Ground-state bootstrap of two coupled Kerr oscillators with one-photon driving

Bosonic modes a and b have, with no cut-off on the number of quanta,
  H = a†²a² + a†a − 0.5(a† + a) + b†²b² − 4b†b + 0.5(b† + b) + (a†b + b†a).
Bound its lowest eigenvalue E₀ on both sides.

Bounds, including derived ones, are rounded outwards (lower ones down, upper ones up). Widths and growth factors come from the printed numbers, and keep two significant digits.

Means are taken in a ground state, averaged over complex conjugation, so they are real. The equations of motion are
  [a, H] = 2a†a² + a + b − 0.5
  [b, H] = 2b†b² + a − 4b + 0.5
Stationarity, ⟨[O, H]⟩ = 0, gives
  O = a: 2⟨a†a²⟩ + ⟨a⟩ + ⟨b⟩ − 0.5 = 0
  O = b: 2⟨b†b²⟩ + ⟨a⟩ − 4⟨b⟩ + 0.5 = 0
  O = a²: 4⟨a†a³⟩ + 4⟨a²⟩ + 2⟨ab⟩ − ⟨a⟩ = 0
  O = a†b: −2⟨a†b†a²⟩ + 2⟨b†²ab⟩ + ⟨a†a⟩ − 5⟨b†a⟩ − ⟨b†b⟩ + 0.5⟨a⟩ + 0.5⟨b⟩ = 0
  O = ab: 2⟨a†a²b⟩ + 2⟨b†ab²⟩ + ⟨a²⟩ − 3⟨ab⟩ + ⟨b²⟩ + 0.5⟨a⟩ − 0.5⟨b⟩ = 0
No operator lowers the ground energy, so ⟨O†[H, O]⟩ ≥ 0:
  O = a: −2⟨a†²a²⟩ − ⟨a†a⟩ − ⟨b†a⟩ + 0.5⟨a⟩ ≥ 0
  O = a†: 2⟨a†²a²⟩ + 5⟨a†a⟩ + ⟨b†a⟩ − 0.5⟨a⟩ + 1 ≥ 0
  O = b: −2⟨b†²b²⟩ − ⟨b†a⟩ + 4⟨b†b⟩ − 0.5⟨b⟩ ≥ 0
  O = b†: 2⟨b†²b²⟩ + ⟨b†a⟩ + 0.5⟨b⟩ − 4 ≥ 0
  O = a†a: −⟨b†a⟩ + 0.5⟨a⟩ ≥ 0
  O = a†b: 2⟨a†²b†a²b⟩ − 2⟨a†b†²ab²⟩ − ⟨a†b†a²⟩ + 9⟨a†b†ab⟩ + ⟨b†²ab⟩ − 2⟨b†²b²⟩ − 0.5⟨a†ab⟩ − 0.5⟨b†ab⟩ − ⟨b†a⟩ + 5⟨b†b⟩ − 0.5⟨b⟩ ≥ 0

For a short certificate, H equals −9.8 + v†Gv, where the positive pivots of G's Gaussian elimination show that it is a sum of squares:
  v = (b†b, a†a, b, a, b†, a†, 1), G = [1, 0, −0.322, −0.2624, 0.322, 0.2624, −2.858; 0, 1, 0.153, 0.4294, −0.153, −0.4294, −0.903; −0.322, 0.153, 0.5416, 0.82, 0, −0.0239, 0.8855; −0.2624, 0.4294, 0.82, 1.4958, 0.0239, 0, 0.325; 0.322, −0.153, 0, 0.0239, 0.1744, 0.18, −0.7075; 0.2624, −0.4294, −0.0239, 0, 0.18, 0.3102, −0.3956; −2.858, −0.903, 0.8855, 0.325, −0.7075, −0.3956, 9.3154], pivots ≈ 1.0, 1.0, 0.41, 0.16, 0.0022, 0.0032, 0.038
So E₀ ≥ −9.8.

By themselves, squares O†O with O above degree 2 add nothing, since their leading terms can't cancel. They count in the rows that impose both ⟨O†O⟩ ≥ 0 and ⟨O†[H, O]⟩ ≥ 0. The table has the least and greatest ⟨H⟩ that the constraints allow, for all O up to a degree, from exactly checked semidefinite duals. The width between them is relative to 1.83, the best upper bound's gain over the best coherent state, whose energy is about −7.630.

constraints | free moments | lower | upper | width | seconds
squares only | 37 | −9.479 | none | — | 0.05
both, degree 2 | 51 | −9.478 | −6.10 | 1.8 | 0.2
both, degree 3 | 120 | −9.46115 | −9.444 | 0.0094 | 2
both, degree 4 | 228 | −9.46083179 | −9.46083178 | 5.5×10⁻⁹ | 26

A trial state with 30 oscillator states a mode gives E₀ ≤ −9.46083178. With constraints left out at degree 3, each bound's distance from the opposite end of the best interval, [−9.46083179, −9.46083178], grows by the factor in brackets:

restriction | lower | upper
O above degree 2 only annihilates | −9.4687 (×25) | −6.49 (×180)
O above degree 2 has at most one creation operator | −9.4634 (×8.1) | −8.50 (×57)
no O above degree 2 mixes modes | −9.4640 (×10) | −9.07 (×23)
⟨O†[H, O]⟩ ≥ 0 only to degree 2, stationarity kept | −9.46146 (×2.0) | −8.61 (×51)
⟨O†O⟩ only to degree 2 | −9.4678 (×22) | −9.391 (×4.1)

With ⟨H⟩ at most the trial state's energy, the constraints bound other means, beside uncertified values.

mean of | certified at degree 3 | an optimum with squares only
a†a | [0.85381, 0.85445] | 0.86
b†b | [2.8447, 2.8463] | 2.85
a†²a² | [0.39711, 0.39771] | 0.39
a† + a | [1.70113, 1.70194] | 1.69
a†² + a² | [0.95489, 0.95563] | 0.94
a†b + b†a | [−2.9255, −2.9231] | −2.92
a†b† + ab | [−2.0165, −2.0143] | −1.97
a†b†ab | [2.2107, 2.2126] | 2.22

The best coherent state, rounded to a = 0.8 and b = −1.6, gives E₀ ≤ −7.596. On the Fock states |0, 3⟩, |0, 4⟩, |1, 2⟩, |1, 3⟩, |2, 2⟩,
  H = [−6, 1, √3, −0.5, 0; 1, −4, 0, 2, 0; √3, 0, −5, 0.5√3, −0.5√2; −0.5, 2, 0.5√3, −5, √6; 0, 0, −0.5√2, √6, −2],
and the vector (0.98, −0.65, −0.8, 1, −0.46) gives E₀ ≤ −8.59. The ratio ⟨a†²a²⟩/⟨a†a⟩² is in [0.5439, 0.5456], so the number distribution is narrower than Poisson's. The variance of a + a† is in [0.7659, 0.7707], below the vacuum's 1. The covariance of a†a and b†b is negative, in [−0.2214, −0.2162].